Exact dimer ground states of a spin-(½, ½, 3/2) chain with one dimer and a lone spin per cell

Each cell n ∈ ℤ has spins aₙ, bₙ and cₙ of lengths ½, ½ and 3/2 (ħ = 1), in that order. With Tₙ = aₙ + bₙ,

H = D + λV, D = Σₙ 0.5 Tₙ², V = Σₙ [bₙ·Tₙ₊₁ + 2 cₙ·Tₙ].

Singlets on these dimers have energy 0. Bracket the range −λ₋ ≤ λ ≤ λ₊ in which no state is lower.

Bounds are rounded outwards (lower ones down, upper ones up), but values after ≈ are rounded to the nearest. Percentages come from the printed bounds.

If C is a spin, or a sum of spins, outside a dimer of total spin T, and has length at most ℓ, then −r T²/2 ≤ C·T ≤ ℓ T²/2, with r = 1 for ℓ = ½ and ℓ + 1 otherwise, the triplet being the worst case. H ≥ 0 as long as each dimer's term in D pays for its terms in λV.

For λ > 0, the terms of V, grouped by dimer, obey (bₙ₋₁ + cₙ)·Tₙ + cₙ·Tₙ ≥ −(3 + 5/2) Tₙ²/2, so λ₊ ≥ 2/11. H is also the sum of the translates of

0.5 T₂² + λ[b₁·T₂ + 2 c₂·T₂],

which on b₁…c₂ first turns negative at |λ| = 0.1869 for total spin ½, 0.1869 for 3/2, 0.1869 for 5/2 and 0.5302 for 7/2 (and no sooner for any other), so λ₊ ≥ 0.186.

Any state with ⟨λV⟩ < 0 wins once |λ| > ⟨D⟩/|⟨V⟩|. Trial states that gained little or nothing are left out. As a product state that repeats every two cells, couple c₁ with a₁ + b₁ (spin 1) to total spin ½, pointing up, so that, for example, ⟨a₁·c₁⟩ = −5/4, ⟨cᶻ₁⟩ = 5/6 and ⟨aᶻ₁⟩ = −1/6; likewise c₂ with a₂ + b₂, pointing down. Per cell this has ⟨D⟩ = 1 and ⟨V⟩ = −91/18, so λ₊ ≤ 18/91 ≈ 0.1978. The best state of a finite run, with singlets and unpolarized lone spins elsewhere, gives λ₊ ≤ 0.1927 on a₁…c₂ (total spin 1) and 0.1911 on a₁…c₃ (½). Matrix-product states of bond dimension χ give λ₊ ≤ 0.8743/4.6058 ≤ 0.1899 (χ = 8) and 0.8668/4.5732 ≤ 0.1896 (χ = 16). Sharing each term among its copies in a cluster, equally or optimally, gives these lower bounds on λ₊:

best cluster tried of each length | equal shares | optimized | short of 0.1896 by | time
b₁…c₂ | 0.1868 | 0.1868 | 1.5% | 0.01 s
b₁…a₃ | 0.1868 | 0.1868 | 1.5% | 0.02 s
a₁…a₃ | 0.1815 | 0.1868 | 1.5% | 0.05 s
b₁…c₃ | 0.1868 | 0.1881 | 0.79% | 0.1 s
a₁…c₃ | 0.1847 | 0.1882 | 0.74% | 0.7 s
a₁…a₄ | 0.1847 | 0.1882 | 0.74% | 4 s

So 0.1882 ≤ λ₊ ≤ 0.1896. The lower bound comes from the row a₁…c₃, and the upper from the state with χ = 16, by separate certificates that are not printed.

For λ < 0, the terms of −V, grouped by dimer, obey −(bₙ₋₁ + cₙ)·Tₙ − cₙ·Tₙ ≥ −(2 + 3/2) Tₙ²/2, so λ₋ ≥ 2/7.

As a product state that repeats every cell, point a₁, b₁, c₁ up. Per cell this has ⟨D⟩ = 1 and ⟨V⟩ = 7/2, so λ₋ ≤ 2/7 ≈ 0.2857. So λ₋ = 2/7 exactly.